Orientation of trifluorogermane in 80 kV/cm

Treat trifluorogermane (SMILES [F][GeH]([F])[F]) as a rigid symmetric top with B = 5.667 GHz. A static field of 80 kV/cm acts on its dipole of 2.63 D (B3LYP/def2-SVPD). The coupling is 0.5034 GHz per D·kV/cm. In units of B, rounded, with constants dropped and nuclear spin ignored,

H = J² − 18.7 cos θ,

where θ is the angle between axis and field. The angular momentum J has projection M = 1 on the field and K = 0 on the axis. Bound the lowest energy E in this sector, and its ⟨cos θ⟩. All claims are about this model, not about experiment.

Bounds, including derived ones and the tabulated min U and max U, are rounded outwards (lower ones down, upper ones up). Slacks come from the printed numbers.

Put c = cos θ and write the state's θ dependence as (1 − c²)^(1/2)f(c). Then H takes f to −(1 − c²)f″ + 4cf′ + (2 − 18.7c)f. Dropping the derivatives gives E ≥ −16.70, from c = 1. The field-free state f = 1 has ⟨c⟩ = 0 and ⟨c²⟩ = 0.2, so E ≤ 2.000.

For f = exp(∫W dc) the local energy is

U = 2 − 18.7c + 4cW − (1 − c²)(W′ + W²),

and Barta's inequalities put E between its least and greatest values on [−1, 1]. The least is concave in W, so finding a good polynomial W is a convex problem.

W = 2.5 gives U = −4.25 − 8.7c + 6.25c², with minimum −7.278 at c = 0.7.

W = 2.961 − 0.536c gives U ≈ −6.23152 − 3.68181c + 5.80023c² − 3.17419c³ + 0.2873c⁴, with minima −7.0038 at c = 0.55 and −7.0000 at c = 1.

W = 3.1264 − 0.9204c + 0.2346c² gives U ≈ −6.853977 − 0.908523c + 2.858334c² − 3.915625c³ + 2.259006c⁴ − 0.431852c⁵ + 0.055037c⁶, with minima −6.95806 at c = 0.33 and −6.95806 at c = 0.81.

In the table, Ritz's upper bound uses a polynomial f of one degree more than W. Degree 25 gives E ≤ −6.95095139, which is 8.95 below the field-free state's energy. Slack is the distance from min U up to that bound, relative to 8.95. The moments are those of the dual optimum, an uncertified distribution on the lowest points of U.

degree of W | min U | slack | max U | Ritz | ⟨c⟩ | ⟨c²⟩ | time
0 | −7.28 | 3.7% | 11 | −4.5 | 0.679 | 0.461 | 30 ms
1 | −7.004 | 0.59% | 7 | −6.52 | 0.674 | 0.495 | 50 ms
2 | −6.9581 | 0.080% | 4 | −6.906 | 0.674 | 0.499 | 70 ms
3 | −6.9528 | 0.021% | 1.6 | −6.9485 | 0.674 | 0.500 | 100 ms
5 | −6.95110 | 0.0017% | −1.5 | −6.9509501 | 0.674 | 0.500 | 200 ms
7 | −6.950969 | 0.00020% | −3.6 | −6.95095139 | 0.674 | 0.500 | 300 ms
10 | −6.9509526 | 1.4×10⁻⁵% | −5.5 | −6.95095139 | 0.674 | 0.500 | 400 ms

The state of degree 25 has ⟨c⟩ = 0.674 and ⟨c²⟩ = 0.500. Altogether −6.9509526 ≤ E ≤ −6.95095139, or about −39.39 GHz for trifluorogermane. Barta's lower bound is closer than Ritz's upper one at degree 0, 1, 2 and 3. The constant W = 18.7/4 would make U flat, and the bound exact, if the cos²θ coupling were W² ≈ 21.9 in place of 0.

E is concave in the coupling x = 18.7 of cos θ, with slope −⟨cos θ⟩. Lower bounds on either side (each from its own W), with the Ritz bound at x (rounded up), therefore enclose the slope. W of degree 0 gives E ≥ −1.1 at x = 8.7 and E ≥ −14.5 at 28.7, so (−1.1 + 6.9)/10 ≤ ⟨cos θ⟩ ≤ (−6.9 + 14.5)/10, or 0.58 ≤ ⟨cos θ⟩ ≤ 0.76. W of degree 1 gives E ≥ −5.03 at x = 15.7 and E ≥ −9.06 at 21.7, so (−5.03 + 6.95)/3 ≤ ⟨cos θ⟩ ≤ (−6.95 + 9.06)/3, or 0.640 ≤ ⟨cos θ⟩ ≤ 0.704. W of degree 10 gives E ≥ −6.9442154 at x = 18.69 and E ≥ −6.9576907 at 18.71, so (−6.9442154 + 6.9509513)/0.01 ≤ ⟨cos θ⟩ ≤ (−6.9509513 + 6.9576907)/0.01, or 0.67359 ≤ ⟨cos θ⟩ ≤ 0.67394. The mean dipole of trifluorogermane along the field is between 1.77154 and 1.77247 D.

Gaps and ratios use the printed bounds unless stated. Intermediate decimals and uncertified values are each rounded from full precision. The final lower bound is the table's at degree 10.